Replacing the long-range repulsion in a C₁₂H₁₀ hydrocarbon with one square and one hexagon by a short-range lower bound

The molecule is C₁₂H₁₀, with the SMILES C=CC=C1C=C2C=CC2=CC1=C. Its 12 carbons, numbered in that order, have one π orbital each, and the 13 bonds are 1–2–…–12, 4–11 and 6–9. The Hamiltonian is H = −Σ tᵢⱼhᵢⱼ + U Σ nᵢ↑nᵢ↓ + Σ Vᵢⱼ(nᵢ − 1)(nⱼ − 1), where hᵢⱼ = Σσ (c†ᵢσ cⱼσ + h.c.) hops along a bond. The hopping tᵢⱼ is 2.6 eV on 1–2, 3–4, 5–6, 7–8, 9–10 and 11–12, and 2.2 eV on the other bonds, with U = 11.13 eV. The geometry is idealized as flat, with bonds of 1.4 Å, regular rings, radial bonds from the rings and 120° angles in the chains; 1–2–3–4 and 2–3–4–11 are trans. The last sum has each pair of atoms once. At r Å apart, Vᵢⱼ is the Mataga–Nishimoto form U/(1 + Ur/14.4) rounded to 0.01 eV, which at the shortest distances gives 5.35 eV at 1.40 Å, 4.40 eV at 1.98 Å and 3.87 eV at 2.425 Å.

E₀ is the lowest energy of this finite Pariser–Parr–Pople model with 12 π electrons. How much of the repulsion can a short-range model keep, while staying below it as an operator?

Bounds are rounded outwards (lower ones down, upper ones up), and the uniform repulsion W is rounded down. Errors come from the printed numbers.

Up to one-body terms the repulsion is ½Σᵢⱼ Vᵢⱼnᵢnⱼ, with Vᵢᵢ = U. Some of its rows are:
atom 1: 11.13, 5.35, 3.87, 2.88, 2.62, 2.09, 1.77, 1.63, 1.87, 1.95, 2.34, 2.27
atom 2: 5.35, 11.13, 5.35, 3.87, 3.52, 2.62, 2.13, 1.94, 2.27, 2.34, 2.88, 2.62
atom 3: 3.87, 5.35, 11.13, 5.35, 3.87, 2.88, 2.26, 2.13, 2.62, 2.88, 3.87, 3.52
atom 4: 2.88, 3.87, 5.35, 11.13, 5.35, 3.87, 2.81, 2.68, 3.52, 3.87, 5.35, 3.87
atom 5: 2.62, 3.52, 3.87, 5.35, 11.13, 5.35, 3.60, 3.10, 3.87, 3.52, 3.87, 2.88
atom 6: 2.09, 2.62, 2.88, 3.87, 5.35, 11.13, 5.35, 4.40, 5.35, 3.87, 3.52, 2.62

Put xᵢ = nᵢ − 1, so that Σxᵢ = 0; all eigenvalues below are on such neutral vectors. If V − W is positive semidefinite on them, dropping ½x·(V − W)x can only lower the energy. This is Onsager's argument, and it leaves the repulsion W and a one-body potential. The simpler model's ground state, tried in the full H, also gives an upper bound. A uniform on-site W can be as large as V's least eigenvalue, 4.449 eV, whose charge pattern is (0.03, −0.11, 0.19, −0.42, 0.34, −0.42, 0.21, −0.20, 0.40, −0.30, 0.38, −0.11). With W = 4.44 eV, the dropped term's mean in H's numerical ground state is spread over V's eigenvectors as follows.

eigenvalue v | ⟨x²⟩ along it | ½(v − 4.44)⟨x²⟩
4.449 | 0.5689 | 0.003
4.749 | 0.4889 | 0.076
5.084 | 0.4731 | 0.152
5.371 | 0.4546 | 0.212
5.862 | 0.4593 | 0.327
5.971 | 0.4028 | 0.308
7.066 | 0.2304 | 0.303
7.637 | 0.1742 | 0.278
9.439 | 0.1446 | 0.361
12.288 | 0.0874 | 0.343
16.425 | 0.0571 | 0.342

A small semidefinite program then chooses, for each of three ranges, a W that is positive semidefinite on neutral vectors and makes that mean nearly least, and V − W ⪰ 0 is checked exactly after rounding. The longest-ranged W is not shown. The table has each entry where some W isn't 0.

atom or pair | V | W on-site | W up to one bond
1 | 11.13 | 7.50 | 7.59
2 | 11.13 | 3.13 | 5.90
3 | 11.13 | 5.64 | 5.88
4 | 11.13 | 3.78 | 6.04
5 | 11.13 | 5.39 | 6.29
6 | 11.13 | 3.77 | 5.73
7 | 11.13 | 5.19 | 6.27
8 | 11.13 | 5.27 | 6.51
9 | 11.13 | 3.53 | 5.87
10 | 11.13 | 5.89 | 6.03
11 | 11.13 | 3.30 | 5.63
12 | 11.13 | 6.71 | 6.35
1–2 | 5.35 | 0 | 1.14
2–3 | 5.35 | 0 | 0.45
3–4 | 5.35 | 0 | 0.75
4–5 | 5.35 | 0 | 0.81
4–11 | 5.35 | 0 | 0.70
5–6 | 5.35 | 0 | 0.75
6–7 | 5.35 | 0 | 0.57
6–9 | 5.35 | 0 | 0.55
7–8 | 5.35 | 0 | 0.88
8–9 | 5.35 | 0 | 0.74
9–10 | 5.35 | 0 | 0.74
10–11 | 5.35 | 0 | 0.63
11–12 | 5.35 | 0 | 0.50

Each interacting model's energy is certified by Barta's inequality in Lieb's cone of spin-reflection-positive states, in about 15 s. The best determinant found, which breaks spin symmetry with |n↑ − n↓| up to 0.69, gives −20.136 eV, which is 2.761 eV above the last row's upper bound. Errors are measured from that bound, as shares of this correlation energy.

W | largest eigenvalue of V − W | dropped term's mean in H's state | Σ⟨nᵢ↑nᵢ↓⟩ in the simpler model | E₀ ≥ | E₀ ≤ | lower bound's error
none (Hartree) | 16.43 | 10.566 | 3.00 | −37.280 | −18.806 | 521%
uniform on-site | 11.99 | 2.705 | 2.10 | −25.977 | −22.438 | 112%
on-site | 11.65 | 2.019 | 1.99 | −25.187 | −22.560 | 83%
up to one bond | 8.83 | 0.913 | 1.88 | −23.885 | −22.810 | 36%
up to two bonds | 4.62 | 0.446 | 1.82 | −23.361 | −22.879 | 17%
all of V | 0.00 | 0.000 | 1.77 | −22.898 | −22.897 | –

Cutting V off in the fluctuations x, while keeping the one-body potential, isn't safe. Taking U alone or U and the bonds' Vᵢⱼ as W leaves least eigenvalues of −6.68 and −8.39 eV in V − W, and gives energies of about −15.835 and −23.675 eV, the first of which is above E₀.